Do 5pσ and 5dσ cross in PN²¹⁺?

An electron in ℝ³ has H = −½Δ − 15/r_A − 7/r_B in atomic units, with A and B fixed R apart. In ξ = (r_A+r_B)/R and η = (r_B−r_A)/R, the level 5pσ has axial angular momentum m = 0, 3 nodes in ξ and one node in η, and 5dσ has m = 0, 2 nodes in ξ and 2 nodes in η (the names are those of the united atom). Are their energies E(R) ever equal?

Bounds are rounded outwards (lower ones down, upper ones up). The column "apart by at least" and the percentage come from the printed bounds.

5pσ starts from charge 22's 5p as −242/25 − (6776/125)R². 4sσ and 5pσ never cross, so at large R they end at −225/32 (n = 4 on A) and −9/2 (n = 5 on A), 5pσ with parabolic numbers n₁ = 3, n₂ = 1. There it is about −9/2 − 7/R + 7/R².
5dσ starts from charge 22's 5d as −242/25 − (968/125)R². 3sσ, 4pσ and 5dσ never cross, so at large R they end at −25/2 (n = 3 on A), −225/32 (n = 4 on A) and −9/2 (n = 5 on A), 5dσ with parabolic numbers n₁ = 2, n₂ = 2. There it is about −9/2 − 7/R.
These series put 5pσ lower at small R and 5dσ lower at large R.

With E = −2p²/R², 2r_Ar_B(H−E) is the sum of X = −∂(ξ²−1)∂ + p²(ξ²−1) − 22Rξ on ξ > 1 and Y = −∂(1−η²)∂ + p²(1−η²) − 8Rη on |η| < 1. 5pσ pairs X's fourth eigenvalue α with Y's second β, and 5dσ the third with the third. As α + β grows with p and vanishes at the level, a level is above a trial energy exactly when its α + β > 0 there. On Laguerre and Legendre series, X and Y are diagonal plus a sum of squares. Dropping the squares beyond a cut gives exact floors under α and β, and zeroing the coefficients beyond it gives ceilings.
At R = 0.15 and p = 0.335, 5pσ has α ≤ −2.3 and β ≤ 2.2, so α + β ≤ −0.1; 5dσ has α ≥ −5.99 and β ≥ 6.08, so α + β ≥ 0.09. So 5pσ < −2(0.335/0.15)² < 5dσ.
At R = 0.25 and p = 0.565, 5pσ has α ≥ −2.24 and β ≥ 2.44, so α + β ≥ 0.2; 5dσ has α ≤ −6.35 and β ≤ 6.25, so α + β ≤ −0.1. So 5dσ < −2(0.565/0.25)² < 5pσ.
Hence they cross between 0.15 and 0.25. At 0.25, cuts at N Laguerre and L Legendre terms give:
N | L | 5dσ | 5pσ | apart by at least | time
5 | 4 | [−12.9, −10.3] | [−15.1, −10.0] | overlap | 6 ms
6 | 4 | [−11.7, −10.3] | [−13.4, −10.0] | overlap | 5 ms
7 | 4 | [−10.7, −10.3] | [−12.2, −10.0] | overlap | 7 ms
8 | 4 | [−10.5, −10.3] | [−11.2, −10.0] | overlap | 6 ms
10 | 4 | [−10.47, −10.31] | [−10.03, −10.02] | 0.28 | 6 ms
10 | 6 | [−10.323, −10.322] | [−10.023, −10.022] | 0.299 | 6 ms

Bisecting [0.15, 0.25], with cuts that enclose each level to 1/30 of their difference before rounding:
R | 5pσ | 5dσ | lower | N, L (each the larger of the two levels')
0.2 | [−10.157, −10.156] | [−10.072, −10.070] | 5pσ | 12, 5
0.22 | [−10.111, −10.110] | [−10.165, −10.164] | 5dσ | 11, 6
0.21 | [−10.135, −10.134] | [−10.117, −10.116] | 5pσ | 11, 6
0.215 | [−10.124, −10.122] | [−10.141, −10.140] | 5dσ | 11, 6
0.212 | [−10.1304, −10.1302] | [−10.1260, −10.1259] | 5pσ | 11, 6
0.214 | [−10.126, −10.125] | [−10.136, −10.135] | 5dσ | 11, 6
0.213 | [−10.1280, −10.1278] | [−10.1308, −10.1307] | 5dσ | 11, 6
0.2125 | [−10.12908, −10.12906] | [−10.12838, −10.12836] | 5pσ | 11, 6
A crossing lies in [0.2125, 0.213], a range of 0.24%. The product RE falls as R grows, by the virial theorem, so the energy there is between 0.213×(−10.128)/0.2125 ≥ −10.152 and 0.2125×(−10.129)/0.213 ≤ −10.105, using long cuts for 5pσ's floor at 0.213 and its ceiling at 0.2125.

There, uncertified, 5pσ has kinetic energy 9.62, ⟨ξ⟩ = 4.27 and ⟨η⟩ = −0.22 in its eigenfunctions of X and Y, and 5dσ has 11.15, 4.70 and −0.08, so the slopes differ by 1.53/0.213 ≈ 7.2. Both have m = 0, yet the non-crossing rule fails, because α is a further conserved quantity: about −2.34 for 5pσ and −6.18 for 5dσ.

Since RE falls, on a stretch [x, y] the difference 5pσ − 5dσ is at least (y × 5pσ's floor at y − x × 5dσ's ceiling at x)/y:
on [0.429, 0.5], (0.429×11 − 0.5×9.2)/0.5 ≥ 0.238;
on [0.38, 0.429], (0.38×10.9 − 0.429×9.4)/0.429 ≥ 0.255;
on [0.346, 0.38], (0.346×10.8 − 0.38×9.6)/0.38 ≥ 0.233;
on [0.321, 0.346], (0.321×10.6 − 0.346×9.7)/0.346 ≥ 0.134;
on [0.302, 0.321], (0.302×10.6 − 0.321×9.77)/0.321 ≥ 0.202;
on [0.287, 0.302], (0.287×10.52 − 0.302×9.85)/0.302 ≥ 0.147;
on [0.276, 0.287], (0.276×10.46 − 0.287×9.9)/0.287 ≥ 0.159;
on [0.25, 0.2519], (0.25×10.32 − 0.2519×10.02)/0.2519 ≥ 0.222.
With 3 more such stretches, not shown, that excludes a crossing from 0.25 to 0.5.